Consistent marginals for the spin-(½, 3/2) XXZ chain

Each cell n ∈ ℤ has spins aₙ and bₙ of lengths ½ and 3/2 (ħ = 1), and

H = Σₙ [aˣₙbˣₙ + aʸₙbʸₙ + bˣₙaˣₙ₊₁ + bʸₙaʸₙ₊₁ + 3 (aᶻₙbᶻₙ + bᶻₙaᶻₙ₊₁)].

Bound the ground-state energy per cell, e, by requiring a cluster's density matrix to look translation invariant.

Gaps and percentages come from the printed, rounded numbers, unless stated otherwise.

On the consecutive sites a₁, b₁, a₂, b₂ (written a₁…b₂), sharing each term equally among its copies gives

K = (1/2) (aˣ₁bˣ₁ + aʸ₁bʸ₁ + aˣ₂bˣ₂ + aʸ₂bʸ₂) + bˣ₁aˣ₂ + bʸ₁aʸ₂ + (3/2) (aᶻ₁bᶻ₁ + aᶻ₂bᶻ₂) + 3 bᶻ₁aᶻ₂,

whose translates add up to H. The lowest sectors of K begin at −3.439 for total Sᶻ = 0 (14 states), −4.042 for ±1 (12) and −4.72001 for ±2 (8). So e ≥ −4.7201 (bounds are verified and rounded outwards). Averaged over translations, the true state has the same reduced density matrix (marginal) on a₁b₁ and a₂b₂, and minimizing ⟨K⟩ under that condition raises the bound to −4.6680. To see what matters, each row below requires one more operator to have the same mean on all its copies in the cluster. Each was picked for its gain and simplicity, from up to 13 tried at that step. Any last rows that gained almost nothing are left out.

operator | copies' means in the previous optimal density matrix | e ≥ | part of the full gain so far | lost if only this row is dropped (from unrounded values)
(bᶻₙ)² | 2.163, 2.240 | −4.6983 | 42% | 33%
aᶻₙ(bᶻₙ)³ | −1.634, −1.579 | −4.6725 | 91% | 50%
aˣₙbˣₙ + aʸₙbʸₙ | −0.215, −0.141 | −4.6681 | 99.8% | 8%

The multipliers of these conditions add terms that cancel between translates. Rounded, they give the certificate

K′ = 0.369 (aˣ₁bˣ₁ + aʸ₁bʸ₁) + 0.631 (aˣ₂bˣ₂ + aʸ₂bʸ₂) + bˣ₁aˣ₂ + bʸ₁aʸ₂ + 1.5 aᶻ₁bᶻ₁ + 1.5 aᶻ₂bᶻ₂ + 3 bᶻ₁aᶻ₂ − 0.828 (bᶻ₁)² + 0.828 (bᶻ₂)² − 0.678 aᶻ₁(bᶻ₁)³ + 0.678 aᶻ₂(bᶻ₂)³.

On |½, 3/2, ½, ½⟩, |½, 3/2, −½, 3/2⟩, |½, ½, ½, 3/2⟩, |−½, 3/2, ½, 3/2⟩ the matrix is [[0.99225, 0.3155√3, 0, 0], [0.3155√3, −4.53825, 0.5√3, 0], [0, 0.5√3, 5.00775, 0.1845√3], [0, 0, 0.1845√3, 4.53825]]. The lowest sectors of K′ begin at −4.566 for total Sᶻ = ±1, −4.6680 for ±2 and −4.6686 for ±3. So e ≥ −4.6686. The last row's −4.6681 uses the multipliers before rounding, and the full −4.6680 uses all the conditions, in separate certificates.

On b₁…b₃, equal shares give −4.68047, and equal marginals on b₁a₂b₂ and b₂a₃b₃ give −4.665730.

operator | copies' means in the previous optimal density matrix | e ≥ | part of the full gain so far
aᶻₙ(bᶻₙ)³ | −1.615, −1.635 | −4.67868 | 12%
(bᶻₙ)³aᶻₙ₊₁ | −1.644, −1.607 | −4.66605 | 98%

Rounded, the multipliers of these conditions give

K″ = 0.5 (aˣ₂bˣ₂ + aʸ₂bʸ₂) + 0.5 (aˣ₃bˣ₃ + aʸ₃bʸ₃) + 0.5 (bˣ₁aˣ₂ + bʸ₁aʸ₂) + 0.5 (bˣ₂aˣ₃ + bʸ₂aʸ₃) + 1.5 aᶻ₂bᶻ₂ + 1.5 aᶻ₃bᶻ₃ + 1.5 bᶻ₁aᶻ₂ + 1.5 bᶻ₂aᶻ₃ + 0.44 aᶻ₂(bᶻ₂)³ − 0.44 aᶻ₃(bᶻ₃)³ − 0.44 (bᶻ₁)³aᶻ₂ + 0.44 (bᶻ₂)³aᶻ₃.

The lowest sectors of K″ begin at −4.647 for total Sᶻ = ±3/2, −4.658 for ±5/2 and −4.666183 for ±7/2. So e ≥ −4.66619. The last row's −4.66605 uses the multipliers before rounding, and the full −4.665730 uses all the conditions, in separate certificates.

Matrix-product states of bond dimension χ give e ≤ −4.66557 (χ = 2) and −4.665682 (χ = 4 to 32). The best product state found has −4.500000, so the correlation energy is about 0.165682. The table's three lower bounds impose no condition, equal means for the terms of H, and equal marginals. The gap from the third to −4.665682 is given relative to the correlation energy.

best cluster tried of each length | states | no condition | terms of H | marginals | gap | time
b₁a₂b₂ | 32 | −4.695 | −4.695 | −4.695 | 18% | 0.06 s
a₁…b₂ | 64 | −4.7201 | −4.681 | −4.6680 | 1.4% | 0.1 s
b₁…b₃ | 256 | −4.68047 | −4.66664 | −4.665730 | 0.029% | 0.2 s
a₁…b₃ | 512 | −4.701 | −4.66593 | −4.665725 | 0.026% | 0.6 s
a₁…a₄ | 1024 | −4.722 | −4.665755 | −4.665684 | 0.0012% | 4 s

Hence −4.665684 ≤ e ≤ −4.665682. The lower bound comes from the marginals on a₁…a₄, by a separate certificate that is not printed.

uncertified mean | optimum on 4 spins | on 7 | trial state
aˣₙbˣₙ + aʸₙbʸₙ | −0.169 | −0.165 | −0.165
bˣₙaˣₙ₊₁ + bʸₙaʸₙ₊₁ | −0.169 | −0.165 | −0.165
aᶻₙbᶻₙ | −0.722 | −0.723 | −0.723
bᶻₙaᶻₙ₊₁ | −0.722 | −0.723 | −0.723
(bᶻₙ)² | 2.212 | 2.214 | 2.214
aᶻₙ(bᶻₙ)³ | −1.624 | −1.626 | −1.626

The optimum has entropy 1.00 bits on a₁…b₂ but 1.16 on a₁b₁, a drop that no translation-invariant state can have. On a₁…a₄ the drop is 0.018 bits.

With coefficient g on O = aᶻₙbᶻₙ + bᶻₙaᶻₙ₊₁, equal marginals within a₁…b₃ and freshly optimized trial states with χ ≤ 16 give:

g | e ≥ | e ≤ | product state | gap | ⟨O⟩ at the optimum | in the trial state
0.75 | −1.896 | −1.875 | −1.500 | 5.6% | −0.295 | −0.335
1.5 | −2.57541 | −2.57444 | −2.25000 | 0.30% | −1.294 | −1.297
3 | −4.665725 | −4.665682 | −4.500000 | 0.026% | −1.445 | −1.445
4.5 | −6.860835 | −6.860828 | −6.750000 | 0.0063% | −1.475 | −1.476
6 | −9.083218 | −9.083215 | −9.000000 | 0.0036% | −1.486 | −1.486